A renormalized lower bound for the spin-½ XXZ chain with a field along z

Each site n ∈ ℤ has a spin Sₙ of length ½ (ħ = 1), and

H = Σₙ [SˣₙSˣₙ₊₁ + SʸₙSʸₙ₊₁ + 2 SᶻₙSᶻₙ₊₁ − 0.25 Sᶻₙ].

Bound the ground-state energy per site, e, by consistent marginals that a matrix-product tensor compresses.

Bounds are rounded outwards (lower ones down, upper ones up). Gaps come from the printed numbers.

Turning every second spin by π about z makes the summand −SˣₙSˣₙ₊₁ − SʸₙSʸₙ₊₁ + 2 SᶻₙSᶻₙ₊₁ − 0.25 Sᶻₙ, and all below is in that frame. Take the matrix-product state with A(↑) = [[7, 5], [−5, −1]] and A(↓) = [[−7, 5], [−5, 2]]. On the entries 11, 12, 22 of a symmetric M, its transfer map M → ΣAMAᵀ is [[98, 0, 50], [0, −71, 5], [50, −10, 5]], with leading eigenvalue 119.74. Contracting with the left and right fixed points [[0.697, −0.008], [−0.008, 0.303]] and [[0.697, 0.008], [0.008, 0.303]] (shown rounded) gives ⟨SˣₙSˣₙ₊₁⟩ = 0.1192, ⟨SʸₙSʸₙ₊₁⟩ = 0.1179, ⟨SᶻₙSᶻₙ₊₁⟩ = −0.1714 and ⟨Sᶻₙ⟩ = 0.0103, so e ≤ −0.5824. Bond dimension χ = 48 gives e ≤ −0.61722. The best product state found has −0.50000, which puts the correlation energy at about 0.11722. Gaps to −0.61722, in brackets below, are fractions of that.

Minimizing the energy over density matrices of a window whose left and right marginals agree gives e ≥ −1.00001 on 2 sites (327%), −0.685 on 3 (58%), −0.684 on 4 (57%), −0.643 on 5 (22%), −0.643 on 6 (22%), −0.630 on 7 (11%) and −0.630 on 8 (11%), the last in 11 s.

Beyond six sites, keep only ω = (1⊗W⊗1)ρ(1⊗W⊗1)ᵀ, of side 4χ², where W sends the inner spins to the product of their matrices: ↑↑ → [[24, 30], [−30, −24]], ↑↓ → [[−74, 45], [40, −27]], ↓↑ → [[−74, −40], [−45, −27]], ↓↓ → [[24, −25], [25, −21]], and so on. If R and L multiply in one more spin's matrix on the right and on the left, the next length's ω′ ⪰ 0 has tr_right ω′ = (1⊗R)ω(1⊗R)ᵀ and tr_left ω′ = (L⊗1)ω(L⊗1)ᵀ. The state is also averaged over the rotation by π about z, which the six-site ρ must respect. The true state meets all these conditions whatever the tensor, so each entry below is a lower bound on e. A column ends when it stalls, closes the gap or reaches a preset length.

sites | side of ρ | the tensor above | a χ = 3 tensor with energy −0.595 | a χ = 4 tensor with energy −0.6124
8 | 256 | −0.630 (11%), 0.08 s | −0.630 (11%), 0.2 s | −0.630 (11%), 2 s
12 | 4096 | −0.6250 (6.6%), 0.1 s | −0.6219 (4.0%), 0.8 s | −0.6217 (3.8%), 9 s
16 | 65536 | −0.6242 (6.0%), 0.2 s | −0.6199 (2.3%), 1 s | −0.6193 (1.8%), 14 s
24 | 2²⁴ | −0.6239 (5.7%), 0.3 s | −0.6190 (1.5%), 2 s | −0.61808 (0.73%), 30 s
32 | 2³² | −0.6239 (5.7%), 0.4 s | −0.6189 (1.4%), 4 s | not run

Compression leaves a gap of 0.00086 at best in this table, 15 times smaller than the 0.01278 of eight full sites. A random χ = 2 tensor gives −0.6259 (7.4%) on 12 sites. Altogether −0.61808 ≤ e ≤ −0.61722. The lower bound comes from the table's entry for 24 sites and χ = 4, and the upper from the state with χ = 48, by separate certificates that are not printed.

uncertified mean, in the turned frame | optimum on 24 sites, χ = 4 | a trial state of large χ
SˣₙSˣₙ₊₁ | 0.1119 | 0.1095
SʸₙSʸₙ₊₁ | 0.1118 | 0.1095
SᶻₙSᶻₙ₊₁ | −0.1970 | −0.1991
Sᶻₙ | 0.0013 | 0.0000